Adsorbed layer on the two-sublattice honeycomb lattice, with V₁, W, ε_A and ε_B

The infinite two-sublattice honeycomb lattice consists of the integer points (x, y) with x − y ≡ 1 (type A) or 2 (type B) mod 3, with metric R² = x² + xy + y². Each site has an occupation n = 0 or 1, and H = Σ V nᵢnⱼ + Σ W nᵢnⱼnₖ, counting each pair once, with couplings labelled by symmetry class. A particle also costs ε_A on type A and ε_B on type B. The particles model adatoms on the fcc (A) and hcp (B) hollows of a (111) face, ignoring any lower symmetry of the substrate. W acts on every image of the triangle (1,0), (0,1), (0,2) (3/2 per site).

class | R² | example | pairs per site
1 | 1 | (1,0) to (0,1), A–B | 3/2

Bound the least energy per site E₀ at each coverage θ from 0 to 1, for (V₁, W, ε_A, ε_B) = (10, 3, 10, 0), (20, 4, 0, 3), (8, 1, 0, 2) and (−5, 2, 3, 0).

With spatial averages θ = ⟨n⟩, P = ⟨nᵢnⱼ⟩ and T = ⟨nᵢnⱼnₖ⟩, the energy per site is E = (3/2)V₁P₁ + (3/2)WT + (1/2)ε_A θ_A + (1/2)ε_B θ_B. An inequality that holds in every state of a small cluster can be averaged over all the cluster's symmetry images. That makes it a linear constraint on these moments in any configuration, periodic or not. Below, a, b, c, … are the values on a cluster's sites, in order, and brackets give the classes of their pairs. Coexisting domains of two structures attain the chord between their points (θ, E). Kanamori's method proves a chord to be E₀ by writing E minus the chord as a sum of nonnegative terms. Overall θ = (θ_A + θ_B)/2.

For (10, 3, 10, 0), E = 5θ_A + 15P₁ + (9/2)T. A search of periodic cells suggests these structures, with moments (θ_A, θ_B, P₁, T):
I: the empty lattice; (0, 0, 0, 0); θ = 0, E = 0
II: vacancies on type A and particles on type B; (0, 1, 0, 0); θ = 1/2, E = 0
III: vacancies only at (1,0), (0,2), with periods (3,0), (0,3) (6-site √3×√3 cell); (1/3, 1, 1/3, 0); θ = 2/3, E = 20/3
IV: vacancies only at (1,0), with periods (3,0), (0,3) (6-site √3×√3 cell); (2/3, 1, 2/3, 1/3); θ = 5/6, E = 89/6
V: the full lattice; (1, 1, 1, 1); θ = 1, E = 49/2

Chord I–II is exact, as E = 5θ_A + 15P₁ + (9/2)T ≥ 0.
On the pair a (1,0), b (0,1) [types AB; in class 1], L₁ = ⟨(1−a)(1−b)⟩ = 1 − θ_A − θ_B + P₁ ≥ 0.
Chord II–III is exact, as E − (40θ − 20) = 15L₁ + 5(1 − θ_B) + (9/2)T ≥ 0.
On the centred triangle a (1,0), b (−1,1), c (0,1), d (0,2) [types AABA; ac, bc, cd in class 1; abc, acd, bcd in T], L₂ = ⟨abcd + c(1−a)(1−b)(1−d)⟩ = θ_B − 3P₁ + 3T ≥ 0.
Chord III–IV is exact, as E − (49θ − 26) = (39/2)L₁ + (3/2)L₂ + (13/2)(1 − θ_B) ≥ 0.
On (1,0), (0,1), (0,2) [types ABA; ab, bc in class 1; abc in T], L₃ = ⟨b(1−a)(1−c)⟩ = θ_B − 2P₁ + T ≥ 0.
Chord IV–V is exact, as E − (58θ − 67/2) = 24L₁ + (9/2)L₃ + (19/2)(1 − θ_B) ≥ 0.

So at chemical potential μ the ground state has θ = 1/2 for 0 < μ < 40, θ = 2/3 for 40 < μ < 49 and θ = 5/6 for 49 < μ < 58. A linear program at fixed θ also bounds E₀, starting from the range that the one-site moments leave each term alone (Fréchet's inequalities). At the θ of II, III and IV these already give E₀ ≥ 0, 20/3 and 89/6, which they attain. The L add nothing there.

For (20, 4, 0, 3), E = (3/2)θ_B + 30P₁ + 6T. The candidates are:
I: θ = 0, E = 0
VI: particles on type A and vacancies on type B; (1, 0, 0, 0); θ = 1/2, E = 0
III: θ = 2/3, E = 23/2
IV: θ = 5/6, E = 47/2
V: θ = 1, E = 75/2

Chord I–VI is exact, as E = (3/2)θ_B + 30P₁ + 6T ≥ 0.
Chord VI–III is exact, as E − (69θ − 69/2) = (69/2)L₁ + (3/2)L₂ + (3/2)T ≥ 0.
Chord III–IV is exact, as E − (72θ − 73/2) = 36L₁ + 2L₂ + (1/2)(1 − θ_B) ≥ 0.
Chord IV–V is exact, as E − (84θ − 93/2) = 42L₁ + 6L₃ + (9/2)(1 − θ_B) ≥ 0.
So θ = 1/2 for 0 < μ < 69, θ = 2/3 for 69 < μ < 72 and θ = 5/6 for 72 < μ < 84.

For (8, 1, 0, 2), E = θ_B + 12P₁ + (3/2)T. The candidates are:
I: θ = 0, E = 0
VI: θ = 1/2, E = 0
IV: θ = 5/6, E = 19/2
V: θ = 1, E = 29/2

Chord I–VI is exact, as E = θ_B + 12P₁ + (3/2)T ≥ 0.
Chord VI–IV is exact, as E − ((57/2)θ − 57/4) = (57/4)L₁ + (1/4)L₂ + (3/4)L₃ ≥ 0.
Chord IV–V is exact, as E − (30θ − 31/2) = 15L₁ + (3/2)L₃ + (1/2)(1 − θ_B) ≥ 0.
So θ = 1/2 for 0 < μ < 57/2 and θ = 5/6 for 57/2 < μ < 30.

For (−5, 2, 3, 0), E = (3/2)θ_A − (15/2)P₁ + 3T. The candidates are:
I: θ = 0, E = 0
IV: θ = 5/6, E = −3
V: θ = 1, E = −3

On the sites of L₁, L₄ = ⟨a(1−b)⟩ = θ_A − P₁ ≥ 0.
Chord I–IV is exact, as E + (18/5)θ = (3/5)L₂ + (6/5)L₃ + (33/10)L₄ ≥ 0.
Chord IV–V is exact, as E + 3 = 3L₃ + (3/2)L₄ + 3(1 − θ_B) ≥ 0.
So θ = 5/6 for −18/5 < μ < 0. At θ = 5/6 the linear program's bound, with Fréchet's inequalities always kept, drops from −3 to −10/3 without L₃. No other single L matters there.

The searches whose results were kept took 0.4 s.